Stability against breakup of charges (+2, +3, −1, −2, −2) of masses (10, 1, 1, 1, 1)

Five point charges move in continuous three-dimensional space, with H = Σ pᵢ²/2mᵢ + Σᵢ<ⱼ qᵢqⱼ/rᵢⱼ and ħ = 1. Particles 1 to 5 have charges +2, +3, −1, −2, −2 and masses 10, 1, 1, 1, 1. E is the bottom of the spectrum, at zero total momentum, with identical particles symmetric in space. Labels such as 13 name groups of particles. Is there a bound state, and by how much?

All bounds are rounded outwards (lower ones down, upper ones up), with T rounded up. Percentages come from the printed numbers and, except the first trial function's, are rounded down.

By the HVZ theorem the continuum starts at the lowest breakup into two fragments. A trial energy proves binding only against lower bounds on those. A fragment with no attraction counts as 0, and a pair with attraction −g/r and ν = 1/mᵢ + 1/mⱼ has −g²/(2ν). Triples are bounded below by a verified local energy (Barta) or by their pairs, and quadruples by a splitting into triples. Upper bounds come from Gaussians or from their own breakups. Rounded outwards:
13: g = 2, ν = 1.1, energy [−1.8182, −1.8181]
14, 15: g = 4, ν = 1.1, energy [−7.2728, −7.2727]
23: g = 3, ν = 2, energy −2.25
24, 25: g = 6, ν = 2, energy −9
123: [−2.2563, −2.2500], not shown to be below its pair 23
124, 125: [−9.0228, −9.0000], not shown to be below its pair 24
134, 135: [−7.2840, −7.2727], not shown to be below its pair 14
145: [−7.6796, −7.6396], at least 5.0% below its pair 14
234, 235: [−9.4096, −9.3903], at least 4.3% below its pair 24
245: [−11.7818, −11.7576], at least 30% below its pair 24
1234, 1235: [−11.1883, −10.8181]
1245: [−19.0439, −16.8553]
1345: [−8.2131, −7.6396]
2345: [−11.9092, −11.7576]

The breakups, up to symmetry, are:
fragments | their charges | energy
1245 + 3 | +1, −1 | [−19.0439, −16.8553]
234 + 15 | 0, 0 | [−16.6824, −16.6630]
134 + 25 | −1, +1 | [−16.2840, −16.2727]
245 + 13 | −1, +1 | [−13.6000, −13.5757]
2345 + 1 | −2, +2 | [−11.9092, −11.7576]
1234 + 5 | +2, −2 | [−11.1883, −10.8181]
145 + 23 | −2, +2 | [−9.9296, −9.8896]
124 + 35 | +3, −3 | [−9.0228, −9.0000]
1345 + 2 | −3, +3 | [−8.2131, −7.6396]
123 + 45 | +4, −4 | [−2.2563, −2.2500]
345 + 12 | −5, +5 | 0
The lowest is 1245 + 3. If the lowest breakup has oppositely charged fragments, their 1/r tail binds them. So it's enough to get below the breakups whose fragments aren't oppositely charged, which lie at or above −16.6824 (234 + 15). The fragments 1245 + 3 already do, so the system is bound whatever a trial function gives.

A first trial function is exp(−Σ aᵢⱼrᵢⱼ²), with a₁₃ = 0.19, a₁₄ = a₁₅ = 1.6, a₂₃ = 0.051, a₂₄ = a₂₅ = 1.1 and the rest zero. Its kinetic energy is (3/2)Σaν ≈ (3/2)(0.19 × 1.1 + 2 × 1.6 × 1.1 + 0.051 × 2 + 2 × 1.1 × 2) ≈ 12.35. Each ⟨1/r⟩ is √(8/(πΩ)), where Ω is the pair's resistance in a network of conductances aᵢⱼ: Ω₁₂ = 0.7441, Ω₁₃ = 4.183, Ω₁₄ = Ω₁₅ = 0.4939, Ω₂₃ = 4.612, Ω₂₄ = Ω₂₅ = 0.6317, Ω₃₄ = Ω₃₅ = 4.548, Ω₄₅ = 0.7407. The potential energy is 6 × 1.850 − 2 × 0.7802 − 8 × 2.271 − 3 × 0.7431 − 12 × 2.008 + 4 × 0.7483 + 4 × 1.854 ≈ −24.54. The total, about −12.19, is 36% short of −19.0439.

Sums of such Gaussians, symmetrized and with every aᵢⱼ locally optimized as a random search adds terms, under a growing cap on their widths, give in ball arithmetic the upper bounds U. Margins are relative, and rounded down.
Gaussians | U | margin below −19.0439 | below −16.8553 (no proof) | seconds
1 | −14.11 | −26.0% | −16.3% | 0.02
4 | −16.38 | −14.0% | −2.82% | 0.1
12 | −17.11 | −10.2% | 1.51% | 0.6
35 | −17.3488 | −8.91% | 2.92% | 1.5
100 | −17.4178 | −8.54% | 3.33% | 4.7
300 | −17.4319 | −8.47% | 3.42% | 25

The system is bound, as argued above. But U doesn't get below −19.0439, so no least binding energy is proved. A separate splitting of H into triples gives E ≥ −21.653, so the binding energy is at most 4.80.

In the last trial state (⟨1/r⟩ is rounded so as to raise the energy, and ⟨r⟩ is uncertified):
pairs | qᵢqⱼ | ⟨1/r⟩ | ⟨r⟩ | ⟨r⟩ of the pair alone
12 | +6 | 1.4930 | 0.841 | –
13 | −2 | 1.0517 | 1.42 | 0.825
14, 15 | −4 | 2.6019 | 0.624 | 0.413
23 | −3 | 1.0065 | 1.49 | 1.00
24, 25 | −6 | 2.3076 | 0.682 | 0.500
34, 35 | +2 | 0.92027 | 1.51 | –
45 | +4 | 1.5322 | 0.865 | –
Its potential energy is thus V ≤ −34.861, and its kinetic energy is found to be T ≤ 7.1981/m₁ + 5.0186/m₂ + 0.65761/m₃ + 5.5181/m₄ + 5.5181/m₅. For other masses the same state, best dilated, gives E ≤ −V²/(4T). That proves binding if it's below each breakup whose fragments don't have opposite charges, since a 1/r tail binds any that do. For a fragment of three or more, lighter particles keep the lower bound, and ones f times as heavy at worst multiply it by f. For example:
change | T | E ≤ | those breakups ≥ | verdict
m₁ × 0.8 | 17.613 | −17.249 | −16.521 (14 + 235) | bound
m₁ × 1.25 | 17.289 | −17.573 | −16.818 (14 + 235) | bound
m₂ × 0.8 | 18.687 | −16.258 | −16.683 (14 + 235) | undecided
m₂ × 1.25 | 16.429 | −18.493 | −19.035 (14 + 235) | undecided
m₃ × 0.8 | 17.597 | −17.265 | −16.683 (14 + 235) | bound
m₃ × 1.25 | 17.301 | −17.560 | −19.035 (14 + 235) | undecided
m₄ × 0.8 | 18.812 | −16.150 | −16.683 (15 + 234) | undecided
m₄ × 1.25 | 16.329 | −18.606 | −19.035 (15 + 234) | undecided
m₄ and m₅ × 0.8 | 20.192 | −15.046 | −15.336 (14 + 235) | undecided
m₄ and m₅ × 1.25 | 15.225 | −19.955 | −20.651 (14 + 235) | undecided